Hydrogen in a hard sphere with an electric field

In atomic units and without spin, H = ½p² − 1/r + z in the continuum ball r < 3, with ψ = 0 at its wall. Enclose E, the lowest level with L_z = 2. Levels are counted within that sector.

Bounds are rounded outwards (lower ones and floors down, upper ones up). Gaps come from the printed numbers.

Split off U = z, which is at least −3 in the ball. The rest separates, and local energies bound its first levels:
level | orbital | at least | with U = −3
1 | 3d | 1.292 | −1.708
2 | 4f | 2.203 | −0.797
3 | 5g | 3.237 | 0.237
4 | 4d | 3.909 | 0.909
5 | 6h | 4.398 | 1.398
6 | 5f | 5.405 | 2.405

Try f = r²(3 − r)Y(2, 2), where Y(ℓ, m) are normalized spherical harmonics with Condon–Shortley signs.
  zY(2, 2) = r[(√7/7)Y(3, 2)], and ⟨r⟩ = 21/10.
With ⟨½p²⟩ = 2 and ⟨1/r⟩ = 1/2, E ≤ 2 − 0.5 ≤ 1.500, and the variance is 2.405. Temple's bound E ≥ ⟨H⟩ − variance/(ρ − ⟨H⟩) needs a floor ρ under level 2 but above ⟨H⟩, and −0.797 is too low.

To raise it, replace U by sU − 3(1 − s), so that every level rises with s. A floor ρ for one level then stays valid at larger s. There, each negative root of (H − ρ)v = μ(H − ρ)²v in a basis gives a floor ρ + 1/μ for one of the levels below (Lehmann). With 105 polynomials, and each s chosen beforehand from their Ritz values:
s | floor used | new floors, from level 1 | seconds, given the matrices
0.3 | 2.405 for level 6 | −0.860, 0.081, 1.128, 1.788, 2.295 | 0.004
0.45 | 2.295 for level 5 | −0.474, 0.504, 1.566, 2.213 | 0.004
0.65 | 2.213 for level 4 | 0.006, 1.048, 2.141 | 0.004
1 | 2.141 for level 3 | 0.767, 1.948 | 0.004
With ρ = 1.948 as the floor for level 2, the single function f gives E ≥ 1.5000 − 2.405/0.448 ≥ −3.9. Three orthogonal functions, each normalized, do better:
function | row of H | row of H² | coefficient
r²(3 − r)Y(2, 2) | 1.5000, 0.8444, 0.8090 | 4.6545, 10.1281, 3.5845 | 10
r²(3 − r)(r − 21/10)Y(2, 2) | 0.8444, 4.7434, 0.2928 | 10.1281, 44.4638, 3.8792 | −2
r³(3 − r)Y(3, 2) | 0.8090, 0.2928, 2.5972 | 3.5845, 3.8792, 13.2982 | −1
That mixture has ⟨H⟩ ≈ 122.786/105 ≈ 1.1694, ⟨H²⟩ ≈ 195.3062/105 ≈ 1.8601 and variance 0.493, so 0.53 ≤ E ≤ 1.17.

Lehmann's lower bound is Temple's for the best mixture. Here it and Ritz's upper bound use polynomials in r, x, y and z that vanish at the wall, and Δ ≈ 1.18 is the distance to level 2.
degree | functions | Lehmann from 1.948 | Ritz | gap/Δ | seconds, given the matrices
3 | 1 | −3.9 | 1.6 | 4.7 | 0.003
4 | 3 | 0.57 | 0.97 | 0.34 | 0.003
5 | 6 | 0.752 | 0.809 | 0.048 | 0.003
6 | 10 | 0.7654 | 0.7733 | 0.0067 | 0.003
7 | 15 | 0.76749 | 0.76829 | 6.8e-4 | 0.004
9 | 28 | 0.767778 | 0.767793 | 1.3e-5 | 0.004
11 | 45 | 0.767791338 | 0.767791418 | 6.8e-8 | 0.005
The first floor, −0.797, is below E itself.

The best function has ⟨z⟩ ≈ −0.950 (f has 0), and its largest weights are 0.6225 on Y(2, 2), 0.3162 on Y(3, 2), 0.0561 on Y(4, 2), 0.0049 on Y(5, 2) and 2.5e-4 on Y(6, 2) (uncertified).

Scaling the applied field:
factor | steps in s | level 2's floor before | after | lower | upper
0.1 | 1 | 1.903 | 2.201 | 1.28689 | 1.28690
0.3 | 1 | 1.303 | 2.181 | 1.24027 | 1.24028
0.7 | 3 | 0.103 | 2.081 | 1.02133 | 1.02134
1 | 4 | −0.797 | 1.948 | 0.76779 | 0.76780
1.3 | 6 | −1.697 | 1.768 | 0.45622 | 0.45623